Testing a bound from the variance for a particle on the 3-sphere

(a) A particle on the unit 3-sphere has H = −∇² + V with V = cos θ − (1/4) cos³θ (ħ²/2m = 1), where θ is the angle from a pole. E₀ is its lowest energy. The ground state has no node, so work among functions of θ alone. Here ∇²ψ = ψ″ + 2ψ′ cot θ, with weight sin²θ. With c = cos θ ∈ [−1, 1], V = c − c³/4. The state ψ = 1 + 2c has mean energy η and variance σ². Let C = η − σ²/3, which is Temple's formula with the free problem's first spacing. Prove or refute the claim E₀ ≥ C.
(b) As in (a), with V = 9 cos θ − (1/4) cos³θ (which becomes 9c − c³/4).

Bounds are rounded outwards (lower ones down, upper ones up), energy variances are rounded up, and in the proof C is rounded towards E₀. Gaps and percentages come from the rounded numbers as printed.

(a) For ψ = 1 + 2c, (H − 2)ψ = −c⁴/2 − c³/4 + 2c² + 3c − 2. Averaging over the normalized measure, ⟨cⁿ⁺²⟩/⟨cⁿ⟩ = (n + 1)/(n + 4) and odd moments vanish, so ⟨c²⟩ = 1/4, ⟨c⁴⟩ = 1/8, ⟨c⁶⟩ = 5/64 and ⟨c⁸⟩ = 7/128. Then
  ‖ψ‖² = ⟨4c² + 4c + 1⟩ = 1 + 1 = 2
  (ψ, (H − 2)ψ) = ⟨−c⁵ − c⁴ + 15c³/4 + 8c² − c − 2⟩ = −1/8 + 2 − 2 = −1/8
  ‖(H − 2)ψ‖² = ⟨c⁸/4 + c⁷/4 − 31c⁶/16 − 4c⁵ + 9c⁴/2 + 13c³ + c² − 12c + 4⟩ = 7/512 − 155/1024 + 9/16 + 1/4 + 4 = 4787/1024
so η = 2 + (−1/8)/2 = 31/16 and σ² = (4787/1024)/2 − (1/16)² = 4779/2048. So C = 31/16 − (4779/2048)/3 = 2375/2048 > 1.1596. Temple's inequality would need a proof that the rest of the spectrum in this sector lies above 31/16 + 3 = 79/16.

Take ψ = 1 − 2c/7, so that ψ′ = (2/7) sin θ. Averaging over the normalized measure, ⟨cⁿ⁺²⟩/⟨cⁿ⟩ = (n + 1)/(n + 4) and odd moments vanish, so ⟨c²⟩ = 1/4 and ⟨c⁴⟩ = 1/8. Then
  norm = ⟨4c²/49 − 4c/7 + 1⟩ = 1/49 + 1 = 50/49
  kinetic = ⟨−4c²/49 + 4/49⟩ = −1/49 + 4/49 = 3/49
  potential = ⟨−c⁵/49 + c⁴/7 − 33c³/196 − 4c²/7 + c⟩ = 1/56 − 1/7 = −1/8
and E₀ ≤ (3/49 − 1/8)/(50/49) = −1/16 = −0.0625. That is less than C, so the claim is false.

A valid lower bound. For real W(θ), integrating ‖ψ′ + Wψ‖² by parts gives H = A†A + U, with A = d/dθ + W and U = V + div W − W², where div W = W′ + 2W cot θ. As A†A ≥ 0, E₀ ≥ inf U, and a number lies under U if the difference can be written with no negative term. With W = (bc² + a) sin θ, U = b²c⁶ + (2ab − b²)c⁴ + (5b − 1/4)c³ + (a² − 2ab)c² + (3a − 2b + 1)c − a², and inf U is largest near a = −0.284 and b = 0.0617. For W = (c²/16 − 23/80) sin θ,
  div W = 5c³/16 − 79c/80 and W² = −c⁶/256 + 51c⁴/1280 − 759c²/6400 + 529/6400
  U = c⁶/256 − 51c⁴/1280 + c³/16 + 759c²/6400 + c/80 − 529/6400
  U + 17/200 = (1/60)(c + 3/8)² + c²(c + 1)[(1 − c)[(1/256)(c + 1)(1 − c) + 41/1280] + 1/16] + 67c²/19200 ≥ 0
so E₀ ≥ −17/200 = −0.085.

So −0.0850 ≤ E₀ ≤ −0.0625, a gap of 3.3% of the zero-point energy (0.687). Numerically (uncertified) E₀ ≈ −0.06297. On the same scale the lower bound misses it by 3.2%, and the upper by 0.068%. C ≈ 1.15967 lies above the numerical E₀ by 178% of that scale. The next level in this sector is near 3.03, against η ≈ 1.94.

(b) For ψ = 1 + 2c, (H − 6)ψ = −c⁴/2 − c³/4 + 18c² + 3c − 6. Averaging over the normalized measure, ⟨cⁿ⁺²⟩/⟨cⁿ⟩ = (n + 1)/(n + 4) and odd moments vanish, so ⟨c²⟩ = 1/4, ⟨c⁴⟩ = 1/8, ⟨c⁶⟩ = 5/64 and ⟨c⁸⟩ = 7/128. Then
  ‖ψ‖² = ⟨4c² + 4c + 1⟩ = 1 + 1 = 2
  (ψ, (H − 6)ψ) = ⟨−c⁵ − c⁴ + 143c³/4 + 24c² − 9c − 6⟩ = −1/8 + 6 − 6 = −1/8
  ‖(H − 6)ψ‖² = ⟨c⁸/4 + c⁷/4 − 287c⁶/16 − 12c⁵ + 657c⁴/2 + 111c³ − 207c² − 36c + 36⟩ = 7/512 − 1435/1024 + 657/16 − 207/4 + 36 = 24499/1024
so η = 6 + (−1/8)/2 = 95/16 and σ² = (24499/1024)/2 − (1/16)² < 12. Exactly, σ² = 24491/2048, so C = 95/16 − (24491/2048)/3 = 11989/6144 > 1.95. Temple's inequality would need a proof that the rest of the spectrum in this sector lies above 95/16 + 3 = 143/16.

Take ψ = 1 − c, so that ψ′ = sin θ. Averaging over the normalized measure, ⟨cⁿ⁺²⟩/⟨cⁿ⟩ = (n + 1)/(n + 4) and odd moments vanish, so ⟨c²⟩ = 1/4 and ⟨c⁴⟩ = 1/8. Then
  norm = ⟨c² − 2c + 1⟩ = 1/4 + 1 = 5/4
  kinetic = ⟨−c² + 1⟩ = −1/4 + 1 = 3/4
  potential = ⟨−c⁵/4 + c⁴/2 + 35c³/4 − 18c² + 9c⟩ = 1/16 − 9/2 = −71/16
and E₀ ≤ (3/4 − 71/16)/(5/4) = −59/20 = −2.95. That is less than C, so the claim is false.

A valid lower bound. With W = (bc + a) sin θ, U = b²c⁴ + (2ab − 1/4)c³ + (a² − b² + 4b)c² + (−2ab + 3a + 9)c − a² − b, and inf U is largest near a = −2.02 and b = −0.409. For W = (−21c/50 − 203/100) sin θ,
  div W = −42c²/25 − 609c/100 + 21/50 and W² = −441c⁴/2500 − 4263c³/2500 − 7889c²/2000 + 4263c/2500 + 41209/10000
  U = 441c⁴/2500 + 1819c³/1250 + 4529c²/2000 + 753c/625 − 37009/10000
  U + 98/25 = (c + 1)[(c + 1/2)²(441c/2500 + 24854/29875) + (40401/149375)(c + 163/804)²] ≥ 0
so E₀ ≥ −98/25 = −3.92.

So −3.92 ≤ E₀ ≤ −2.95, a gap of 20% of the zero-point energy (4.88). Numerically (uncertified) E₀ ≈ −3.873. On the same scale the lower bound misses it by 0.96%, and the upper by 19%. C ≈ 1.951 lies above the numerical E₀ by 119% of that scale. The next level in this sector is near 3.10, against η ≈ 5.94.